Necessary and sufficient conditions for the well r⁴e^(−r²) to bind

In the continuum in three dimensions, H = −∇² − g v(r) (ħ = 1, mass ½), with v(r) = r⁴e^(−r²). For angular momenta ℓ = 0, 1, 2, 5, 6, 7 and 8, bound the coupling at which the first bound state appears.

Bounds and their coefficients are rounded outwards (lower bounds down, sufficient couplings up). The table of lower bounds and the errors come from the printed numbers.

With t = ln r and λ = ℓ + ½, a sector binds exactly when some w(t), which stands for √r times the radial function, has ∫(w′² + λ²w²) dt < g∫q w² dt, where q = r²v. Hölder's inequality and the sharp Sobolev inequality on the line then require g^p I(p) ≥ C(2λ)^(2p−1), with I(p) = ∫q^p dt and C = p^p Γ(p)²/((p − 1)^(p−1) Γ(2p)) (Glaser–Martin–Grosse–Thirring). p = 1 is Bargmann's condition.

I(1) = ∫ r⁵e^(−r²) dr = 1, so g ≥ 2λ
I(5/4) = ∫ r^(13/2) e^(−5r²/4) dr ≈ 0.957797, so g ≥ 2.6689λ^(6/5)
I(3/2) = ∫ r⁸e^(−3r²/2) dr = 35√6 √π/162 ≈ 0.938002, so g ≥ 2.6650λ^(4/3)
I(2) = ∫ r¹¹e^(−2r²) dr = 15/16 = 0.9375, so g ≥ 2.3851λ^(3/2)
I(3) = ∫ r¹⁷e^(−3r²) dr = 2240/2187 ≈ 1.02423, so g ≥ 1.9156λ^(5/3)
I(4) = ∫ r²³e^(−4r²) dr = 155925/131072 ≈ 1.18961, so g ≥ 1.6430λ^(7/4)
I(6) = ∫ r³⁵e^(−6r²) dr = 14889875/8503056 ≈ 1.75112, so g ≥ 1.3589λ^(11/6)
p → ∞ is Hardy's bound. q peaks at r ≈ 1.73, where dq/dr = (6r⁵ − 2r⁷)e^(−r²) vanishes, and q ≤ 1929/1435 gives g ≥ 0.74390λ².

The resulting lower bounds on g are:
ℓ | p = 1 | 5/4 | 3/2 | 2 | 3 | 4 | 6 | ∞
0 | 1.00 | 1.161 | 1.05 | 0.843 | 0.603 | 0.488 | 0.381 | 0.185
1 | 3.00 | 4.34 | 4.575 | 4.38 | 3.76 | 3.34 | 2.85 | 1.67
2 | 5.00 | 8.01 | 9.04 | 9.427 | 8.82 | 8.16 | 7.29 | 4.64
5 | 11.0 | 20.6 | 25.8 | 30.7 | 32.827 | 32.45 | 30.9 | 22.5
6 | 13.0 | 25.2 | 32.3 | 39.5 | 43.36 | 43.47 | 42.0 | 31.4
7 | 15.0 | 29.9 | 39.1 | 48.9 | 55.04 | 55.846 | 54.6 | 41.8
8 | 17.0 | 34.8 | 46.2 | 59.1 | 67.8 | 69.52 | 68.72 | 53.7

Martin's s-wave condition is g² ∫v dr ∫r²v dr ≥ 1. Here ∫v dr = 3√π/8 ≈ 0.664670 and ∫r²v dr = 15√π/16 ≈ 1.66168, so g ≥ 0.95.

Any trial w gives a sufficient coupling, the left side's integral over the right's. Calogero's has a kink at r = R, and the Sobolev optimizers are smooth.
ℓ = 0: √min(r/R, R/r) with R = 1.7 gives 1/0.79541, or 1.258. √sech(ln(r/1.6)) gives (3π/8)/0.956566, or 1.232.
ℓ = 1: min(r/R, R/r)^(3/2) with R = 1.7 gives 3/0.54945, or 5.47. √sech(3 ln(r/1.7)) gives (9π/8)/0.766421, or 4.612.
ℓ = 2: min(r/R, R/r)^(5/2) with R = 1.7 gives 5/0.41109, or 12.17. sech(5 ln(r/1.7)/2) gives (20/3)/0.702337, or 9.493.
ℓ = 5: min(r/R, R/r)^(11/2) with R = 1.7 gives 11/0.22507, or 48.9. sech²(11 ln(r/1.7)/4) gives (88/5)/0.534489, or 32.929.
ℓ = 6: min(r/R, R/r)^(13/2) with R = 1.7 gives 13/0.19435, or 66.9. sech³(13 ln(r/1.7)/6) gives (832/35)/0.542536, or 43.82.
ℓ = 7: min(r/R, R/r)^(15/2) with R = 1.7 gives 15/0.17075, or 87.9. sech³(5 ln(r/1.7)/2) gives (192/7)/0.490249, or 55.949.
ℓ = 8: min(r/R, R/r)^(17/2) with R = 1.7 gives 17/0.15210, or 111.8. sech³(17 ln(r/1.7)/6) gives (1088/35)/0.445828, or 69.726.

A validated node count gives the true thresholds, and relative errors are measured from the middle of its interval. The table has them for the better upper bound and for the best finite p above. Its last columns share out the latter's loss, unless that is negligible, between the two inequalities, in the true state (uncertified).
ℓ | between | upper bound's error | p | its error | Hölder's share | Sobolev's
0 | 1.1757 and 1.1758 | 4.8% | 5/4 | 1.3% | 77% | 23%
1 | 4.5970 and 4.5971 | 0.33% | 3/2 | 0.48% | 79% | 21%
2 | 9.4672 and 9.4673 | 0.27% | 2 | 0.43% | 80% | 20%
5 | 32.8971 and 32.8972 | 0.097% | 3 | 0.21% | 74% | 26%
6 | 43.665 and 43.666 | 0.35% | 4 | 0.45% | 61% | 39%
7 | 55.9174 and 55.9175 | 0.056% | 4 | 0.13% | 73% | 27%
8 | 69.6541 and 69.6542 | 0.10% | 4 | 0.19% | 65% | 35%